Ground-state bootstrap of a circuit of four Josephson junctions on three islands

Superconducting islands 1, 2 and 3 and the ground, 0, are joined by the junctions 1–0 (two pairs at a time), 1–2, 1–3 and 2–3. A junction of the default area, 1, has capacitance C and Josephson energy 2, in units of e²/2C. A further capacitance C joins each of 1–0, 2–0 and 3–0. H = 4nᵀc⁻¹n + V, where c is the capacitance matrix in units of C, nⱼ = −i ∂/∂φⱼ counts Cooper pairs, with no cut-off, and
  V = −2 cos 2φ₁ − 2 cos(φ₁ − φ₃) − 2 cos(φ₁ − φ₂) − 2 cos(φ₂ − φ₃).
Bound the ground energy E₀ on both sides.

Bounds are rounded outwards (lower ones down, upper ones up). Gaps and growth factors come from the printed numbers.

Here c = [4, −1, −1; −1, 3, −1; −1, −1, 3], so the charging energy is (8n₁² + 8n₁n₂ + 8n₁n₃ + 11n₂² + 10n₂n₃ + 11n₃²)/6. The ground state is invariant under (φ₁, φ₂, φ₃) → (−φ₁, −φ₂, −φ₃), (φ₁, φ₂, φ₃) → (φ₁ + π, φ₂ + π, φ₃ + π) and (φ₂, φ₃) → (φ₃, φ₂). For an angle θ, write i[H, θ] = 2κm with [θ, m] = i, and V′ = i[m, V]. The stationarity of m sin tθ is the recursion 2κt⟨m cos tθ m⟩ = ⟨V′ sin tθ⟩ − ½κt³⟨cos tθ⟩. For instance, at t = 1:
  θ = 2φ₁: κ = 16/3, m = 0.5n₁ + 0.25n₂ + 0.25n₃, V′ = 2 sin 2φ₁ + 0.5 sin(φ₁ − φ₃) + 0.5 sin(φ₁ − φ₂)
    ⟨m cos θ m⟩ = (12 − 32⟨cos 2φ₁⟩ + 3⟨cos(φ₁ + φ₂)⟩ + 3⟨cos(φ₁ + φ₃)⟩ − 12⟨cos 4φ₁⟩ − 3⟨cos(3φ₁ − φ₃)⟩ − 3⟨cos(3φ₁ − φ₂)⟩)/128
  θ = φ₁ − φ₃: κ = 11/6, m = (4n₁ − n₂ − 7n₃)/11, V′ = (16 sin 2φ₁ + 22 sin(φ₁ − φ₃) + 10 sin(φ₁ − φ₂) + 12 sin(φ₂ − φ₃))/11
    ⟨m cos θ m⟩ = (132 + 96⟨cos(φ₁ + φ₃)⟩ − 121⟨cos(φ₁ − φ₃)⟩ + 72⟨cos(φ₁ − φ₂)⟩ + 60⟨cos(φ₂ − φ₃)⟩ − 96⟨cos(3φ₁ − φ₃)⟩ − 132⟨cos(2φ₁ − 2φ₃)⟩ − 60⟨cos(2φ₁ − φ₂ − φ₃)⟩ − 72⟨cos(φ₁ + φ₂ − 2φ₃)⟩)/484

For a real periodic F, H is the local energy ε = (H exp F)/exp F plus a positive form in the operators ∂ⱼ − ∂ⱼF. Take
  F = 0.26 cos 2φ₁ + 0.5 cos(φ₁ − φ₃) + 0.5 cos(φ₁ − φ₂) + 0.55 cos(φ₂ − φ₃)
  ∂₁F = −0.52 sin 2φ₁ − 0.5 sin(φ₁ − φ₃) − 0.5 sin(φ₁ − φ₂)
  ∂₂F = 0.5 sin(φ₁ − φ₂) − 0.55 sin(φ₂ − φ₃)
  ∂₃F = 0.5 sin(φ₁ − φ₃) + 0.55 sin(φ₂ − φ₃)
  ε = (−28233 − 18400 cos 2φ₁ − 5200 cos(φ₁ + φ₂) − 5200 cos(φ₁ + φ₃) − 40750 cos(φ₁ − φ₃) − 40750 cos(φ₁ − φ₂) − 33250 cos(φ₂ − φ₃) + 5408 cos 4φ₁ + 5200 cos(3φ₁ − φ₃) + 5200 cos(3φ₁ − φ₂) + 6875 cos(2φ₁ − 2φ₃) + 6250 cos(2φ₁ − φ₂ − φ₃) + 6875 cos(2φ₁ − 2φ₂) + 8250 cos(φ₁ + φ₂ − 2φ₃) + 8250 cos(φ₁ − 2φ₂ + φ₃) + 9075 cos(2φ₂ − 2φ₃))/30000
A sum of squares proves ε ≥ −4.15, so E₀ ≥ −4.15.

At level L, an operator O combines products of up to L of V's exponentials, and of up to L − 1 with one nⱼ. Every state has ⟨O†O⟩ ≥ 0, and the ground state is stationary and has ⟨O†[H, O]⟩ ≥ 0 too. The least and greatest ⟨H⟩ that they allow bound E₀, by exactly checked semidefinite duals. The gap is from the lower bound to the best trial energy, relative to the energy gained from V, −E₀ ≈ 3.28.

L | operators | lower, from ⟨O†O⟩ alone | lower | upper | gap | seconds
1 | 12 | −3.87 | −3.64 | none | 0.11 | 0.1
2 | 62 | −3.328 | −3.291 | −1.23 | 0.0037 | 2

Trial states give E₀ ≤ −2.14 (a product state) and E₀ ≤ −3.279 (all |nⱼ| ≤ 9). With constraints left out at level 2:

restriction | lower | distance from the best trial energy grows by
only multiples of one term's angle | −3.298 | ×1.6
⟨O†[H, O]⟩ ≥ 0 only at level 1, stationarity kept | −3.325 | ×3.8
no product of two exponentials | −3.351 | ×6.0
no new operator uses 2φ₁ | −3.374 | ×7.9
no new operator uses φ₂ − φ₃ | −3.306 | ×2.3

The constraints bound other means too. The last two columns are uncertified.

mean of | certified at level 2, with ⟨H⟩ ≤ the trial energy | an optimum of ⟨O†O⟩ ≥ 0 at level 1 | product state
cos 2φ₁ | [0.332, 0.399] | 0.48 | 0.53
cos(φ₁ − φ₂) | [0.716, 0.730] | 0.73 | 0.61
cos(φ₂ − φ₃) | [0.699, 0.717] | 0.71 | 0.52
n₁² | [0.690, 0.769] | 0.57 | 0.77
n₁n₂ | [−0.248, −0.229] | −0.17 | 0 within 10⁻⁴
n₃² | [0.479, 0.509] | 0.39 | 0.37

Second-order perturbation theory gives −3.557, which is provably too low. The harmonic approximation min V + ½Σω, with min V ≈ −8 and ω ≈ 2.60, 3.46, 5.02, gives −2.46, which is provably too high.